Relaxation rate of a facilitated spin chain with additive rates

In equilibrium the sites of an infinite chain independently hold 0 or 1, with probabilities 1/5 and 4/5. Site i is redrawn at a rate equal to the number of the sets {i − 1}, {i − 2, i + 1}, {i − 2, i + 2} and {i + 1, i + 2} that hold only 1's. Bound the generator's gap Δ.

All bounds are rounded outwards (lower ones down, upper ones up). The percentage width comes from the printed bounds.

Minus the generator is H = Σhᵢ, where hᵢ = g(1 − average over site i), and the rate g depends on the context, which is written with a dot for that site. A site with 11 on its right is always mobile, so that string can spread to free any site, and only constants are invariant.

On 2 free sites (in parentheses) between fixed ones, the slowest blocks of H are
00(00,01,10,11)11 (and 1 more with this spectrum): [[4,−4,0,0], [−1,5,0,−4], [0,0,8,−8], [0,−1,−2,3]]/5, characteristic polynomial x(25x³ − 100x² + 119x − 40), eigenvalues 0, 0.571, 1.34, 2.09
00(01,10,11)10 (and 2 more with this spectrum): [[4,0,−4], [0,4,−4], [−1,−1,2]]/5, eigenvalues 0, 4/5, 6/5
00(10,11)00 (and 1 more with this spectrum): [[4,−4], [−1,1]]/5, eigenvalues 0, 1
01(00,01,10,11)00: [[4,0,−4,0], [0,4,0,−4], [−1,0,5,−4], [0,−1,−1,2]]/5, characteristic polynomial x(x − 1)(5x² − 10x + 4), eigenvalues 0, (5 − √5)/5, 1, (5 + √5)/5
01(00,01,10,11)01: [[8,−4,−4,0], [−1,5,0,−4], [−1,0,9,−8], [0,−1,−2,3]]/5, characteristic polynomial x(x − 1)(5x² − 20x + 19), eigenvalues 0, 1, (10 − √5)/5, (10 + √5)/5
10(00,01,10,11)10: [[4,0,−4,0], [0,12,0,−12], [−1,0,5,−4], [0,−3,−1,4]]/5, characteristic polynomial x(25x³ − 125x² + 168x − 60), eigenvalues 0, 0.574, 1.36, 3.06

On 3 free sites, the slowest blocks of H are
00(000,001,010,011,100,101,110,111)11: [[4,−4,0,0,0,0,0,0], [−1,5,0,−4,0,0,0,0], [0,0,8,−8,0,0,0,0], [0,−1,−2,7,0,0,0,−4], [0,0,0,0,16,−12,−4,0], [0,0,0,0,−3,11,0,−8], [0,0,0,0,−1,0,17,−16], [0,0,0,−1,0,−2,−4,7]]/5, eigenvalues 0, 0.399, 0.771, 1.35, 1.76, …
01(000,001,010,011,100,101,110,111)00: [[4,0,0,0,−4,0,0,0], [0,8,0,−4,0,−4,0,0], [0,0,8,−4,0,0,−4,0], [0,−1,−1,10,0,0,0,−8], [−1,0,0,0,5,0,−4,0], [0,−1,0,0,0,9,0,−8], [0,0,−1,0,−1,0,6,−4], [0,0,0,−2,0,−2,−1,5]]/5, eigenvalues 0, 0.424, 0.948, 1.37, 1.46, …
11(000,001,010,011,100,101,110,111)00: [[4,0,0,0,−4,0,0,0], [0,12,0,−4,0,−8,0,0], [0,0,12,−4,0,0,−8,0], [0,−1,−1,18,0,0,0,−16], [−1,0,0,0,5,0,−4,0], [0,−2,0,0,0,10,0,−8], [0,0,−2,0,−1,0,7,−4], [0,0,0,−4,0,−2,−1,7]]/5, eigenvalues 0, 0.427, 0.951, 1.45, 1.80, …

A short certificate, checked exactly, is M = 0.07{h₁,h₂} + 0.32{h₂,h₃} + 0.61{h₃,h₄} + 0.33{h₁,h₃} + 0.67{h₂,h₄} + {h₁,h₄} + ΣᵢΣ_P aᵢ(P) g(P) Pᵢ ≥ 0, where h = Σg(P) P, with one projector P for each context:
context | g | a₁, a₂, a₃, a₄ | g − Σa
00·11 | 1 | 0.07, 0.23, 0.35, 0.24 | 0.11
01·00 | 1 | 0.07, 0.2, 0.23, 0.39 | 0.11
01·01 | 1 | 0, −0.7, 1.2, 0.39 | 0.11
01·10 | 1 | −0.05, 0.15, 0.35, 0.44 | 0.11
01·11 | 2 | 0.05, 0.2, 0.6, 1.04 | 0.11
10·01 | 1 | 0.4, 0, 0.1, 0.39 | 0.11
10·10 | 1 | −0.4, −1.4, 2.6, 0.09 | 0.11
10·11 | 3 | 0.2, 0.65, 1.9, 0.14 | 0.11
11·00 | 1 | 0.06, 0.15, 0.35, 0.33 | 0.11
11·01 | 2 | 0, −0.05, 1.35, 0.59 | 0.11
11·10 | 2 | 0, 0.4, 1, 0.49 | 0.11
11·11 | 4 | 0.05, 0.1, 1.4, 2.34 | 0.11
The anticommutators have total weight 1 at each distance up to 3, as in H², and farther terms commute and have products ≥ 0. So the translates of M add up to at most H² − 0.11H, and Δ ≥ 0.11.

Upper bounds. A test function Σₓe^(ikx)uₓ gives Δ ≤ f/S, its Dirichlet form over its variance, per site. Below, [w] is 1 where the string w occurs and 0 elsewhere. For u = [000000] at k = 0, f sums probability × rate × |change|² over one direction of each move that contributes: 00000(1→0)11 64/390625 × 1/5 × 1; 1(1→0)00000 16/78125 × 1/5 × 1. S is the Fourier sum of the covariances at all distances, and both come from unrounded values. The best few distinct bounds from each length of string, with k the best multiple of π/2 or π/3 for each u:
u | mean | covariance at distance 0, 1, … | k | S | f | Δ ≤
[0] | 1/5 | 4/25 | 0 | 4/25 | 272/625 | 68/25
[00] | 1/25 | 24/625, 4/625 | 0 | 32/625 | 1808/15625 | 113/50
[10] | 4/25 | 84/625, −16/625 | π | 116/625 | 0.504 | 2.72
[000] | 1/125 | 124/15625, 24/15625, 4/15625 | 0 | 36/3125 | 208/15625 | 52/45
[010] | 4/125 | 484/15625, −16/15625, 64/15625 | π | 644/15625 | 0.095232 | 372/161
[0000] | 1/625 | 0.00160, 0.000317, 24/390625, 4/390625 | 0 | 928/390625 | 144/78125 | 45/58
[00000] | 1/3125 | 0.000320, 0.0000639, 0.0000127, 2.46×10⁻⁶, … | 0 | 0.0004788 | 0.0003686 | 0.770
[000000] | 1/15625 | 0.0000640, 0.0000128, 2.56×10⁻⁶, 5.08×10⁻⁷, … | 0 | 23424/244140625 | 144/1953125 | 375/488
Optimizing u on 2, 3, 7, 9 sites (2, 4, 64, 256 parameters, 0.4 s) gives Δ ≤ 2.11, 1.11, 0.522, 0.487 at k = 0.

Lower bounds. Let εₘ be the least nonzero level of m consecutive terms with the worst fixed boundary. Terms more than 2 apart commute, so their products are ≥ 0, and ‖h‖ ≤ 4. Squaring the block and adding its translates, as Knabe did, then gives Δ ≥ (mεₘ − 2² × 4)/(m − 2), which no length below makes positive. More flexibly, a semidefinite program makes Σᵢⱼhᵢhⱼ/(m − |i − j|) − γΣhᵢ/m + Y⊗1 − 1⊗Y ≥ 0 on the block, where Y acts on the excited states of m − 1 terms, within each class of strings that they connect. Over all translates Y cancels and only distant products are missing, so H² ≥ γH and Δ ≥ γ.
m | largest matrix | εₘ ≥ | that boundary | unknowns in Y | γ | seconds
3 | 8 | 0.3990 | 00…11 | 77 | 0.115 | 0.08
4 | 16 | 0.3162 | 00…11 | 394 | 0.184 | 0.2
5 | 32 | 0.2735 | 00…11 | 1774 | 0.186 | 2
6 | 64 | 0.2489 | 00…11 | 7630 | 0.186 | 74
7 | 128 | 0.2334 | 00…11 | – | not run | 0.1
8 | 256 | 0.2230 | 00…11 | – | not run | 0.6

What mattered at m = 5. Each version of that inequality is limited by a worst block state (uncertified), whose products at distance 0, 1, … add up to about the best γ, in units of its energy. With Y = 0 it has 16, 36, 31, 11, 6% of its energy on successive terms, whereas Y forces equal shares.
version | % of its energy in the leading contexts | products by distance | γ
Y = 0 | 00·11: 88, 01·11: 9, 01·01: 1, 11·11: 1, the rest: 1 | 1.121, −0.558, −0.627, 0.024, 0.001 | none
no products beyond distance 2 | 00·11: 94, 01·11: 2, 11·11: 1, 01·01: 1, the rest: 2 | 1.067, −0.612, −0.289 | 0.165
full | 00·11: 95, 01·11: 2, 01·01: 1, 11·11: 1, the rest: 1 | 1.045, −0.611, −0.261, 0.013, 0.0004 | 0.186

So 0.186 ≤ Δ ≤ 0.487, a width of 62% of the upper bound.